Error bounds on the dipole moment μ_z of triplet NF

NF has a bond of 1.32 Å, with z pointing from N to F. Ĥ is the Coulomb Hamiltonian of 12 electrons (4 more are frozen) in 8 orbitals: 3σ² 4σ² 1π⁴ 5σ² 2π² of Hartree–Fock (ROHF) in cc-pVTZ, and the virtual combination closest to the STO-3G space. Its rounded integrals define a finite-basis problem, not the continuum one. Energies are in mEh, with totals counted from E(ROHF) = −153.827 Eh. The spin-averaged Fock levels are 3σ −1690 (82% on F), 4σ −1030 (60% on N), 1π −732 (94% on F), 5σ −674 (59% on N), 2π −189 (94% on N) and 6σ 459 (64% on N). Percentages are uncertified weights of orbitals on atoms and, below, of vectors in excitations i → a of the ROHF determinant (only the largest are listed).

ψ is the lowest of 96 ³A₂ states (in C₂v), and A is the dipole moment μ_z, Σqz over all charges q, about the centre of nuclear charge (in D). Operators are projected on these states. Atomic orbitals are the valence STO-3G functions, projected on the active orbitals and Löwdin-orthogonalized. Enclose ⟨A⟩ in ψ from the means E, a and standard deviations σ, Δ of Ĥ, A in trial states φ: Ritz vectors in the Hartree–Fock determinant's Krylov spaces. A sharp floor under the second level may be used. Bounds are rounded outwards. Widths are taken from the printed bounds; other table entries, intermediate steps and diagnostics use unrounded values.

As an exception, ratios quoted in the text come from the printed numbers. Bounds on sin θ are rounded up, and the worst-case cos θ down.

The one-electron matrix of A has the rounded eigenvalues −4.26, −2.73 (×2), −1.48, 2.03, 3.62 (×2), 5.49, and the frozen electrons add 1.58. Filling the unrounded ones from either end with 7 up spins and 5 down spins gives A₋ = −9.6 ≤ A ≤ A₊ = 22.7. Shell by shell, ROHF gives 1.583 (frozen electrons) − 2×1.849 (3σ) + 2×0.706 (4σ) − 4×2.413 (1π) + 2×1.678 (5σ) + 2×3.301 (2π) ≈ −0.40. The determinant's Δ² = 2×2.68² (5σ → 6σ) + 2×1.38² (1π → 2π) + 2×0.479² (4σ → 6σ) + … ≈ 4.34², and its σ² = 293² is 26% 5σ² → 6σ², 19% 1π 5σ → 2π 6σ and 10% 4σ² → 6σ². The second ³A₂ level (88% 1π → 2π), rounded down, is β = 333. A verified Cholesky factorization of Ĥ − β plus a rank-one term proves that only ψ lies below it (this step needs the whole matrix, and is not timed below).

Write ψ = φ cos θ + χ sin θ, with χ ⊥ φ. Any admixture of levels above β adds to the spread of φ's energy, so (Temple, Eckart) tan θ ≤ σ/(β − E), which for Krylov 2 is 119.2/(333 + 40.5): at worst, sin θ = 0.304 and cos θ = 0.9526. If B ⪰ 0 has mean b in φ, Cauchy–Schwarz gives ⟨B⟩ ≥ ⟨ψ|B|φ⟩²/b ≥ (b cos θ − Δ sin θ)²/b for a positive bracket (Weinhold). Here a = −0.32 and Δ = 3.889. For B = A + 9.6 the bracket is 9.28×0.9526 − 3.889×0.304 = 7.66, so ⟨A⟩ ≥ −9.6 + 7.66²/9.28 ≈ −3.3. For B = 22.7 − A the bracket is 23.02×0.9526 − 3.889×0.304 = 20.75, so ⟨A⟩ ≤ 22.7 − 20.75²/23.02 ≈ 4.0.

The same steps for each trial state, with the milliseconds taken to find it, give:
φ | dimension | ms | E | σ | a | Δ | sin θ ≤ | lower | upper
ROHF | 1 | <0.1 | 0.0 | 293 | −0.40 | 4.34 | 0.661 | −7.9 | 13.7
Krylov 2 | 2 | 0.1 | −40.5 | 119 | −0.32 | 3.89 | 0.304 | −3.3 | 4.0
Krylov 4 | 4 | 0.2 | −47.5 | 38.1 | −0.17 | 3.76 | 0.0996 | −1.0 | 0.8
Krylov 6 | 6 | 0.2 | −48.4 | 18.8 | −0.06 | 3.81 | 0.0493 | −0.46 | 0.37
Krylov 8 | 8 | 0.3 | −48.7 | 8.73 | −0.03 | 3.83 | 0.0229 | −0.21 | 0.16
Krylov 12 | 12 | 0.4 | −48.7 | 0.680 | −0.038 | 3.83 | 0.00179 | −0.052 | −0.024
Krylov 16 | 16 | 0.5 | −48.7 | 0.0452 | −0.0378 | 3.83 | 0.000119 | −0.0388 | −0.0369

The ROHF value, −0.39761, is first excluded by Krylov 8, and Krylov 16 proves that correlation in this space raises ⟨A⟩ by 0.3588 to 0.3608 D. ⟨A⟩ is negative, as Krylov 12 is the first to prove, so that the F end is the negative one. The width at Krylov 16 is 0.53% of 0.360, the distance from ROHF's −0.398 to the uncertified true −0.038.

Diagonalization (uncertified) gives E₀ = −48.71 and ⟨A⟩ = −0.03774, and locates the slack. For some of the trial states, the table compares the bound on sin θ that an exact E₀ would allow with the true value, and then shows what the error χ is made of and how much it changes ⟨A⟩:
φ | E − E₀ | Eckart's √((E − E₀)/(β − E₀)) | true sin θ | χ | unsigned cosine of χ and (A − a)φ | linear term, sin 2θ ⟨χ, Aφ⟩ | ⟨A⟩ − a
Krylov 2 | 8.3 | 0.15 | 0.095 | 66% singles | 0.37 | 0.27 | 0.29
Krylov 4 | 1.2 | 0.057 | 0.048 | 84% singles | 0.36 | 0.13 | 0.14
Krylov 6 | 0.27 | 0.027 | 0.022 | 87% singles | 0.14 | 0.022 | 0.024
Krylov 8 | 0.039 | 0.011 | 0.0068 | 82% singles | 0.20 | −0.010 | −0.010
Krylov 12 | 0.00023 | 0.00078 | 0.00046 | 76% singles | 0.0018 | −6.3×10⁻⁶ | −6.0×10⁻⁶

At Krylov 4, the bound on sin θ is 2.1 times the truth: it allows for an error only 382 above E₀, while the root-mean-square excitation is 799.

With Krylov 16's sin θ ≤ 0.000119, other observables are bounded too:
observable | range | ROHF | a | Δ | lower | upper
spin population of N, n↑ − n↓ on that atom for the largest S_z | [−1, 3] | 1.8753 | 1.85934 | 0.648 | 1.85918 | 1.85950
valence population of N, the number of electrons in its atomic orbitals | [4, 8] | 4.841 | 4.90490 | 0.664 | 4.90474 | 4.90507

Varying N–F, with new orbitals, Krylov 16 gives:
N–F | β − E | σ | sin θ ≤ | range | a | Δ | lower | upper
1.10 Å | 510 | 0.00502 | 9.83×10⁻⁶ | [−8, 20.2] | 1.08072 | 3.46 | 1.08064 | 1.08079
1.32 Å | 382 | 0.0452 | 0.000119 | [−9.6, 22.7] | −0.0378 | 3.83 | −0.0388 | −0.0369
1.50 Å | 304 | 0.190 | 0.000625 | [−10.7, 25] | −0.821 | 4.10 | −0.827 | −0.816
1.80 Å | 202 | 0.501 | 0.00249 | [−12.2, 29.1] | −1.541 | 4.38 | −1.564 | −1.519
2.10 Å | 140 | 1.27 | 0.00904 | [−13.7, 33.3] | −1.43 | 4.39 | −1.52 | −1.34

So ⟨A⟩ falls at each step up to 1.80 Å, and it has opposite signs at 1.10 Å and 1.32 Å.